Certifying the spin gap of a 12-site piece of the triangular lattice in the attractive Hubbard model

The sites, with one orbital each, lie on a triangular grid:

                   1
 2   3   4   5   6   7
   8       9  10
                11  12

The 16 nearest-neighbour bonds are 2–3–4–5–6–7, 9–10–11–12, 1–6, 1–7, 2–8, 3–8, 4–9, 5–9, 5–10 and 6–10. The Hamiltonian is H = −t Σ hᵢⱼ + U Σ nᵢ↑nᵢ↓, where hᵢⱼ = Σσ (c†ᵢσ cⱼσ + h.c.) hops along a bond. Here t = 1 and U = −2, so energies are in units of t.

For 11 electrons in this finite lattice model, E(S) is the lowest energy with total spin S. Which spin lies lowest, and by how much?

Bounds are rounded outwards (lower ones down, upper ones up). Gaps and percentages come from the rounded numbers.

The one-electron levels are −3.207, −2.189, −1.728, −1.200, −0.254, 0.596, 0.697, 1 (twice), 1.351, 1.855 and 2.079, so 11 free electrons leave an open shell, with one in the orbital at 0.596. Site by site, the frontier orbital is (0.26, 0.09, −0.14, −0.09, −0.42, −0.42, 0.26, 0.09, 0.62, 0.14, 0.13, −0.22) at 0.596. The table has the first four of the six possible spins.

S | multiplets | free electrons | E(S) ≤ (Lanczos vector)
1/2 | 339,768 | −16.56 | −22.425
3/2 | 283,140 | −15.61 | −20.873
5/2 | 94,380 | −13.41 | −17.785
7/2 | 13,728 | −10.68 | −13.829

The trial states suggest Δ = E(3/2) − E(1/2) ≈ 1.552, but a positive lower bound on Δ needs a lower bound on E(3/2) above −22.425. We minimize ⟨H⟩ over moments for which ⟨A†B⟩ is a positive semidefinite matrix, and verify the dual solution in interval arithmetic. The sector enters as ⟨A†Z⟩ = 0 for Z = Σnᵢ − 11 and the total Sᶻ − S and S⁺, which annihilate a multiplet's top state. Moments are averaged over the four permutations of the sites that preserve H. Rung 0 draws A and B from 1, cᵢσ, nᵢ, nᵢ↑nᵢ↓, cᵢ↑cᵢ↓ and the spins Sᵢ, and each later rung adds a family, all together with adjoints, spin-rotated images and i ↔ j.

rung | added | moments | seconds | E(1/2) ≥ | E(3/2) ≥ | Δ ≥ | Δ ≤
0 | – | 635 and 635 | 0.5 | −26.561 | −23.610 | −1.185 | 5.688
1 | nᵢ↓cᵢ↑ on the 12 sites | 913 and 913 | 1 | −23.122 | −21.364 | 1.061 | 2.249
2 | c†ⱼ↓cᵢ↑cᵢ↓ on the 16 bonds | 2313 and 2313 | 10 | −22.907 | −21.115 | 1.310 | 2.034
3 | c†ᵢσ cⱼσ′ and cᵢσ cⱼσ′ on the 16 bonds | 4281 and 4281 | 49 | −22.697 | −21.000 | 1.425 | 1.824

Rung 1 is the first to prove Δ > 0, and the last bracket is 26% as wide as the expected gap. For the other spins, rung 0 without the condition on S⁺ gives E(S) ≥ −19.410 for all S ≥ 5/2. So the ground state is a doublet, and these bounds put every other spin at least 1.425 higher. The differences of each rung's two lower bounds, 1.758, 1.792 and 1.697 from rung 1 on, are only estimates. At rung 1, a rotation-invariant mixture with only ⟨S²⟩ ≥ 15/4 has 486 moments and gives E(3/2) ≥ −23.421, a loss of 2.057. Keeping Sᶻ = 3/2 but dropping the condition on S⁺ gives −21.364, with no loss at these digits.

Some uncertified moments at rung 3, beside the symmetry-averaged trial states', are:

moment | S = 1/2, optimum | S = 1/2, trial | S = 3/2, optimum | S = 3/2, trial
⟨Sᶻ₁⟩ | 0.025 | 0.019 | 0.084 | 0.077
⟨Sᶻ₂⟩ | 0.019 | 0.017 | 0.088 | 0.081
⟨Sᶻ₃⟩ | 0.034 | 0.031 | 0.120 | 0.120
⟨Sᶻ₄⟩ | 0.048 | 0.035 | 0.155 | 0.160
⟨Sᶻ₅⟩ | 0.062 | 0.080 | 0.121 | 0.119
⟨Sᶻ₆⟩ | 0.049 | 0.036 | 0.113 | 0.112
⟨Sᶻ₉⟩ | 0.057 | 0.012 | 0.186 | 0.195
⟨Sᶻ₁₀⟩ | 0.048 | 0.040 | 0.134 | 0.141
⟨h₁₆⟩ | 0.914 | 0.986 | 0.868 | 0.872
⟨h₁₇⟩ | 1.388 | 1.436 | 1.360 | 1.416
⟨h₂₃⟩ | 1.002 | 1.040 | 0.901 | 0.904
⟨h₂₈⟩ | 1.343 | 1.401 | 1.313 | 1.379
⟨h₃₄⟩ | 1.006 | 0.972 | 1.016 | 1.020
⟨h₄₅⟩ | 0.773 | 0.741 | 0.781 | 0.775
⟨h₄₉⟩ | 0.986 | 1.038 | 0.869 | 0.863
⟨h₅₆⟩ | 0.822 | 0.785 | 0.900 | 0.908
electrons per orbital at −0.254 | 1.785 | 1.887 | 1.049 | 1.015
electrons per orbital at 0.596 | 0.556 | 0.311 | 0.963 | 0.991
electrons per orbital at 0.697 | 0.539 | 0.751 | 0.924 | 0.996
electrons per orbital at 1.000 | 0.099 | 0.047 | 0.090 | 0.041
electrons per orbital at 1.351 | 0.064 | 0.060 | 0.054 | 0.040

For other values of U the first rungs give these lower bounds on Δ.

U | E(1/2) ≤ | E(3/2) ≤ | difference | rung 1 | rung 2
−8 | −46.772 | −41.219 | 5.553 | 3.354 | 4.246
1 | −14.237 | −13.429 | 0.808 | 0.645 | 0.717
2 | −12.303 | −11.591 | 0.712 | 0.156 | 0.320
4 | −9.523 | −8.949 | 0.574 | −0.780 | −0.526
8 | −6.822 | −6.431 | 0.391 | −1.448 | −1.233
16 | −5.003 | −4.780 | 0.223 | −1.509 | −1.373